Two unequal rooms joined by two doors

The hard box 0 < x < 13, 0 < y < 9 has a thin hard wall at x = 8, open for 0 < y < 3 and 7 < y < 8. Bound the lowest levels of the continuum −∇².

Bounds, including those on the lowest level's shift, are rounded outwards (lower ones down, upper ones up). Gaps, percentages and the shift come from the printed numbers.

Without the wall, the first levels are 250π²/13689 = 0.1802 and 493π²/13689 = 0.3554. With the doors shut, the first is 145π²/5184 = 0.2760595. At energy E, the mode sin qy with q = mπ/9 has κ = √(q² − E), and with unit value at the wall and zero at both ends, its slope drops there by D = κ(coth 8κ + coth 5κ).

Weinstein's method lowers the levels by relaxing ψ = 0 on the wall to the single condition ∫gψ dy = 0. Take g = 12 on (3, 3.25), 4 on (3.25, 6.75), 4 on (6.75, 7), 3 on (8, 8.25) and 1 on (8.25, 9), so that G = ∫g sin qy dy = [12 cos(3q) − 8 cos(13q/4) − 4 cos(7q) + 3 cos(8q) − 2 cos(33q/4) − cos(9q)]/q. At E = 0.27:

m | κ | D | G | G²/D ≤
1 | 0.3849065i | −6.308 | 16.604 | −43.70
2 | 0.46625 | 0.9419 | −2.845 | 8.60
3 | 0.9092 | 1.819 | −5.117 | 14.40
4 | 1.296 | 2.592 | −1.670 | 1.08
5 | 1.666 | 3.332 | −1.303 | 0.51
6 | 2.029 | 4.058 | 2.183 | 1.18
7 | 2.3876 | 4.775 | 4.163 | 3.63
8 | 2.744 | 5.488 | −1.563 | 0.45
9 | 3.0983 | 6.197 | 0.077 | 0.01
10 | 3.452 | 6.904 | −3.978 | 2.30

The later terms add at most 5.11, for a total of at most −6.43. A negative total means that the constraint removes the one level below E, so λ₁ ≥ 0.27. From above, let ψ solve −∇²ψ = Eψ in each room. Across the doors it is piecewise linear, with 0 at the ends and 3 at 1.5, 3 at 2.5 and 1 at 7.5. Its transform is F = [2 sin(3q/2) + 6 sin(5q/2) − 6 sin(3q) − 2 sin(7q) + 4 sin(15q/2) − 2 sin(8q)]/q². At E = 0.272:

m | κ | D | F | F²D ≤
1 | 0.3874958i | −9.452 | 3.533 | −117.9
2 | 0.4641 | 0.9378 | 4.587 | 19.8
3 | 0.9081 | 1.816 | 5.048 | 46.3
4 | 1.295 | 2.590 | 2.085 | 11.3
5 | 1.6656 | 3.331 | 0.418 | 0.6
6 | 2.0284 | 4.057 | −1.185 | 5.7
7 | 2.387 | 4.774 | −1.433 | 9.9
8 | 2.7434 | 5.487 | −0.027 | 0.1
10 | 3.4515 | 6.903 | 0.934 | 6.1
11 | 3.804 | 7.608 | 0.032 | 0.1

The modes that the table skips have F = 0. The later terms add at most 13.4, for a total of at most −4.6. This has the sign of ∫|∇ψ|² − Eψ², so λ₁ ≤ 0.272. With several functions of each kind the sums become matrices, whose negative eigenvalues count the levels. The first row below starts afresh, with a constant g on each piece of wall and a single hat function in each door, and later rows subdivide these, most finely near the wall's tips.

functions g, ψ | λ₁ | λ₂ | λ₃ | λ₄ | λ₁'s gap/shift | time
2, 2 | 0.2692 to 0.2730 | 0.472 to 0.502 | 0.575 to 0.631 | 0.700 to 0.723 | 79% | 90 ms
9, 6 | 0.27104 to 0.27156 | 0.4917 to 0.4943 | 0.6245 to 0.6269 | 0.7138 to 0.7162 | 11% | 0.1 s
18, 14 | 0.27121 to 0.27134 | 0.4925 to 0.4932 | 0.6255 to 0.6261 | 0.7145 to 0.7152 | 2.7% | 0.2 s
35, 32 | 0.271264 to 0.271276 | 0.4928 to 0.4929 | 0.6257 to 0.6259 | 0.7147 to 0.7149 | 0.25% | 0.4 s

The shift of λ₁ from the shut room is 0.004783 to 0.004796, and the table divides by the first. That is 5.0% of what removing the wall would give, with 44% of it open.